Free energy of the attractive lattice gas on the triangular lattice

The infinite triangular lattice has a site at each integer (x,y). Bonds join sites that differ by (1,0), (0,1) or (1,−1). Each site holds n = 0 or 1 particles. The Boltzmann weight has a factor (5/3)^(nᵢnⱼ) for each bond and (1/4)^nᵢ for each site. Z sums these weights on a box of N sites with free boundaries. Bound p = lim (ln Z)/N, which is −βf per site.

Bounds are rounded outwards (lower ones down, upper ones up). Gaps and percentages come from the printed numbers.

Give the states 0, 1 independent probabilities (3/8, 5/8) on every site. By Gibbs–Bogoliubov, p is at least any state's entropy plus its mean log weight, here 0.6616 + (75/64) ln(5/3) + (5/8) ln(1/4), so p ≥ 0.3937.

Order the sites by y, then x, and write the weight as a product of one factor W per site, which depends on that site and on a few earlier ones, its shield. Summing over the last site turns its W into a number R(shield), and so on backwards, so each site multiplies Z by between min R and max R. Moving a positive factor from some sites in one W to their translates in another leaves p unchanged, and can make R more even. Site 0 is the origin, and its shield is the first k of 1, 2, … = (−1,0), (1,−1), (0,−1), (2,−1), (3,−1), (−2,0), (4,−1), (−3,0), (5,−1), (−4,0), (6,−1), (−5,0).

With nothing moved, only the sites that interact with site 0 matter.
W = (5/3)^(n₀n₁ + n₀n₂ + n₀n₃) · (1/4)^n₀, so R(000) = 1 + 1/4 = 5/4, R(001) = R(010) = R(100) = 1 + 5/12 = 17/12, R(011) = R(101) = R(110) = 1 + 25/36 = 61/36, R(111) = 1 + 125/108 = 233/108.
Hence 5/4 ≤ e^p ≤ 233/108, and 0.223 ≤ p ≤ 0.769.

At k = 3, move factors from 1 to 0; 2 to 0; 3 to 0; 1,3 to 0,2 and 2,3 to 0,1.
W = (5/3)^(n₀n₁ + n₀n₂ + n₀n₃) · (1/4)^n₀ · (4/3)^(2n₀ − n₁ − n₂) · (26/21)^(n₀ − n₃) · (15/14)^(n₀n₁ + n₀n₂ − n₁n₃ − n₂n₃), so R(000) = 1 + 0.550 = 1.550, R(001) = 0.8077 + 0.7407 ≈ 1.548, R(010) = R(100) = 0.750 + 0.737 = 1.487, R(011) = R(101) = 0.565 + 0.926 = 1.491, R(110) = 0.563 + 0.987 = 1.550, R(111) = 0.396 + 1.157 = 1.553.
Hence, rounding outwards, 1.486 ≤ e^p ≤ 1.554, and 0.396 ≤ p ≤ 0.441.

Next, arbitrary moved factors are optimized for each side separately, the lower one by a local search. The upper bound is then the Markov entropy decomposition, which replaces the entropy per site by that of a site given its shield. Gaps are relative to Δ = p − 0.3831, the gain over uniformly random states, which is 0.0371 at the midpoint of the best bounds.
k | shield states | p ≥ | p ≤ | gap/Δ | time
3 | 8 | 0.408 | 0.439 | 84% | 0.1 s
4 | 16 | 0.4171 | 0.4233 | 17% | 0.1 s
5 | 32 | 0.4181 | 0.4230 | 13% | 0.2 s
6 | 64 | 0.4196 | 0.4208 | 3.2% | 0.2 s
8 | 256 | 0.42010 | 0.42032 | 0.59% | 0.3 s
10 | 1,024 | 0.420187 | 0.420230 | 0.12% | 2 s
12 | 4,096 | 0.4202030 | 0.4202120 | 0.024% | 28 s

Adding (2,−1) at k = 4 divides the gap by 5.0, while adding (3,−1) at k = 5 removes 21% of it. The Bethe approximation, 0.4156, lies 12% of Δ below the best lower bound. At k = 8, the upper bound is 0.769 with nothing moved, 0.4605 with one-site factors, 0.42093 with pairs, 0.42038 with triples and 0.42032 with four-site factors, as with all factors.

The local distribution that attains the k = 12 upper bound has, uncertified, ⟨nᵢnⱼ⟩ = 0.402 and ⟨nᵢ⟩ = 0.602, against 0.391 and 0.625 in the product state. With the weight (1/4)^(nᵢ) changed to w^(nᵢ), the bounds on p are these.
w | product state ≥ | k = 8 ≥ | k = 8 ≤
1/10 | 0.112 | 0.1196457 | 0.1196525
1/6 | 0.211 | 0.23295 | 0.23310
1/5 | 0.274 | 0.30308 | 0.30333
1/4 | 0.393 | 0.42010 | 0.42032
1/3 | 0.602 | 0.617198 | 0.617251
2/5 | 0.751 | 0.760916 | 0.760934
3/5 | 1.106 | 1.1105429 | 1.1105444